The mixture A₅B₅C in a two-dimensional trap, with Gaussian forces

Five bosons A of mass 1, five bosons B of mass 3 and one particle C of mass 2 move in ℝ², each with p²/2m + ½mx² (ħ = ω = 1). A pair at distance r has V = −0.5 exp(−r²/2.25) for AA, V = 2 exp(−r²/2.25) for AB, V = 0.5 exp(−r²/2.25) for AC, V = 0.5 exp(−r²/2.25) for BB and V = −exp(−r²/2.25) for BC. E is the ground-state energy.

Bounds, including those on the pairs' levels, are rounded outwards (lower ones down, upper ones up). The gap and percentages come from the printed numbers.

The total mass is 5 + 15 + 2 = 22. Post's identity makes H − 1 a sum of pair terms ½wp² + ½kr² + V, with k = mm′/22 and w = (m + m′)²/(22mm′). Bazley's projection certifies their levels.
pair | number | k | w | √(wk) | first order | level ≥
AA | 10 | 1/22 | 2/11 | 0.09091 | 0.0909 − 0.2647 | −0.2380
AB | 25 | 3/22 | 8/33 | 0.1818 | 0.1818 + 1.2558 | 0.7390
AC | 5 | 1/11 | 9/44 | 0.1364 | 0.1364 + 0.3000 | 0.3638
BB | 10 | 9/22 | 2/11 | 0.2727 | 0.2727 + 0.3857 | 0.6402
BC | 5 | 3/11 | 25/132 | 0.2273 | 0.2273 − 0.7297 | −0.5621
So E ≥ 1 − 10 × 0.2380 + 25 × 0.7390 + 5 × 0.3638 + 10 × 0.6402 − 5 × 0.5621 = 22.5055.

The internal kinetic energy of A₅ and B₅ can be reshared, since any normalized mix of pᵢ − P/N, pⱼ − P′/N′ and two species' relative momentum is conjugate to r, with P and P′ their total momenta. A share s from N bosons of total mass M gives like pairs w = 4s/M, and n unlike pairs √w = Σ√(s(N − 1)²/Mn) + √((M + M′)²/22MM′n). A gives 0.582 (was 5/22) to AA, 0.396 (was 15/22) to AB and 0.022 (was 1/11) to AC; B gives 0.295 (was 5/22) to AB, 0.35 (was 15/22) to BB and 0.355 (was 1/11) to BC (0.66 s to optimize).
pair | w, rounded down | √(wk) | first order | level ≥
AA | 0.582 × 4/5 ≥ 0.46560 | 0.1455 | 0.1455 − 0.2064 | −0.1134
AB | [√(0.396 × 16/125) + √(0.295 × 16/375) + √(8/825)]² ≥ 0.18992 | 0.1609 | 0.1609 + 1.3119 | 0.7185
AC | [√(0.022 × 16/25) + √(49/1100)]² ≥ 0.10871 | 0.09941 | 0.0994 + 0.3365 | 0.3410
BB | 0.35 × 4/15 ≥ 0.093333 | 0.1954 | 0.1954 + 0.4124 | 0.5895
BC | [√(0.355 × 16/75) + √(289/3300)]² ≥ 0.32618 | 0.2983 | 0.2983 − 0.6729 | −0.4373
Now E ≥ 1 − 10 × 0.1134 + 25 × 0.7185 + 5 × 0.3410 + 10 × 0.5895 − 5 × 0.4373 = 23.2420.

From above take exp(−½Σar²), with a = 0.17 for AA, 0.0024 for AB, 0.036 for AC, 0.34 for BB and 0.51 for BC. A pair has ⟨r²⟩ = R and ⟨exp(−r²/2.25)⟩ = (1 + R/2.25)^(−1), where R is its resistance in a network of conductances a. Modes within A have stiffness 5 × 0.17 + 5 × 0.0024 + 1 × 0.036 = 0.898 and within B have stiffness 5 × 0.0024 + 5 × 0.34 + 1 × 0.51 = 2.222. Energies are rounded up.
pair | R | (1/2)a(1/m + 1/m′) | (1/2)kR | ⟨V⟩ | all such pairs
AA | 2/0.898 ≈ 2.227 | 0.1700 | 0.0507 | −0.2512 | −0.3050
AB | (4/5)/0.898 + (4/5)/2.222 + 1/0.22813 ≈ 5.634 | 0.0016 | 0.3842 | 0.5708 | 23.9150
AC | (4/5)/0.898 + 1/0.2386 ≈ 5.082 | 0.0270 | 0.2310 | 0.1535 | 2.0575
BB | 2/2.222 ≈ 0.9001 | 0.1134 | 0.1842 | 0.3572 | 6.5480
BC | (4/5)/2.222 + 1/2.595 ≈ 0.7454 | 0.2125 | 0.1017 | −0.7511 | −2.1845
With the centre of mass, E ≤ 31.0310.

So 23.2420 ≤ E ≤ 31.0310. The gap 7.7890 is 31% of the trial state's Σ|⟨V⟩| = 24.9, and resharing closed 9% of Post's. Gaussians of the unrounded widths overshoot the reshared levels by totals of 0.1743 for AA, 6.3338 for AB, 0.2710 for AC, 0.0375 for BB and 0.0335 for BC, leaving 0.9389 for the trial state's extra kinetic energy and rounding. Repulsion wins, as E is above the free 11.

Changing only AB gives:
V for AB | A's share to AB | Post | reshared | upper
−2 exp(−r²/2.25) | 0.807 | −30.197 | −28.317 | −27.513
exp(−r²/2.25) | 0.297 | 18.910 | 19.836 | 22.745
4 exp(−r²/2.25) | 0.458 | 25.875 | 26.545 | 42.939